A stack of four layers of electrons

Fermions with the Coulomb interaction fill parallel planes, each with density 1/(πr_s²) and a neutralizing background in that plane, with no tunnelling. In Hartree units, we bound the ground-state energy per particle, ε, for d = 1, 2 and 4.

Layer | Height z | Charge | r_s | Flavours | Principal masses
1 | 0 | −1 | 1.5 | 1 | 5
2 | d | −1 | 2 | 1 | 1, 5
3 | 2d | −1 | 3 | 2 | 2
4 | 4d | −1 | 1.5 | 2 | 5

Bounds on ε are rounded outwards (lower ones down, upper ones up). Gaps and the trial's gain come from the printed numbers.

A layer with ν flavours has kinetic energy at least t = 1/(ν m r_s²), and its Fermi sea has the exchange energy −8/(3π√ν r_s), with m the masses' geometric mean and exchange reduced by the ellipse. From above, each layer is independently a sea, a polarized sea or a crystal (a polarized determinant of Gaussians on a triangular lattice). Let x be its share of the particles.

Layer | Share x | t | Exchange | Best state | Kinetic | Potential
1 | 16/45 | 0.0889 | −0.566 | crystal | 0.1276 | −0.6289
2 | 9/45 | 0.1118 | −0.408 | sea | 0.1118 | −0.4078
3 | 4/45 | 0.0278 | −0.200 | crystal | 0.0704 | −0.3061
4 | 16/45 | 0.0444 | −0.400 | crystal | 0.1276 | −0.6289
So Σxt = 0.0722 and ε ≤ −0.436.

From below (Onsager, Lieb–Narnhofer), smear each charge of layer i, and its background, over a ball of radius Rᵢ, and let zᵢⱼ be the layers' distances. By Newton's theorem that can only lower repulsion. The smeared energy is positive, once the self-energies 3x/(5R) are added. A sheet's potential is −2πn|z|, so unsmearing the backgrounds costs xᵢ⟨|zᵢⱼ + h − h′| − zᵢⱼ⟩/r_s,j² for each ordered pair of layers, h and h′ being heights in their balls. Within a layer that's 18xR/(35r_s²). For hollow shells 3/5 and 18/35 become 1/2 and 2/3.

d = 1 | 1 | 2 | 3 | 4
R | 1.4 | 1.44 | 1.73 | 1.59
R/r_s | 0.93 | 0.72 | 0.58 | 1.1
self-energy | 0.1524 | 0.0833 | 0.0308 | 0.1342
own background | 0.1138 | 0.0370 | 0.0088 | 0.1292
The overlap 1–2 (1.4 + 1.44 > 1) costs 0.0210, 2–3 (1.44 + 1.73 > 1) costs 0.0076, 3–4 (1.73 + 1.59 > 2) costs 0.0012 and 1–3 (1.4 + 1.73 > 2) costs 0.0007. The remaining overlap 2–4 costs less than 0.0001. So ε ≥ 0.0722 − 0.4007 − 0.2888 − 0.0306, which certifies −0.648.

d = 2 | 1 | 2 | 3 | 4
R | 1.56 | 1.82 | 2.41 | 1.62
R/r_s | 1.0 | 0.91 | 0.80 | 1.1
self-energy | 0.1368 | 0.0659 | 0.0221 | 0.1317
own background | 0.1268 | 0.0468 | 0.0122 | 0.1317
The overlap 2–3 (1.82 + 2.41 > 2) costs 0.0032 and 1–2 (1.56 + 1.82 > 2) costs 0.0031. The remaining overlap 3–4 costs less than 0.0001. So ε ≥ 0.0722 − 0.3565 − 0.3175 − 0.0064, which certifies −0.609.

d = 4 | 1 | 2 | 3 | 4
R | 1.62 | 2.15 | 3.14 | 1.62
R/r_s | 1.1 | 1.1 | 1.0 | 1.1
self-energy | 0.1317 | 0.0558 | 0.0170 | 0.1317
own background | 0.1317 | 0.0553 | 0.0159 | 0.1317
The overlap 2–3 (2.15 + 3.14 > 4) costs 0.0001. So ε ≥ 0.0722 − 0.3362 − 0.3346 − 0.0001, which certifies −0.599.

ε ≥ | d = 1 | d = 2 | d = 4
equal shells | −0.682 (R = 1.19) | −0.640 (R = 1.35) | −0.636 (R = 1.41)
unequal shells | −0.679 | −0.635 | −0.625
unequal balls | −0.648 | −0.609 | −0.599
best gap/0.508, the trial's gain over Σxt | 42% | 34% | 32%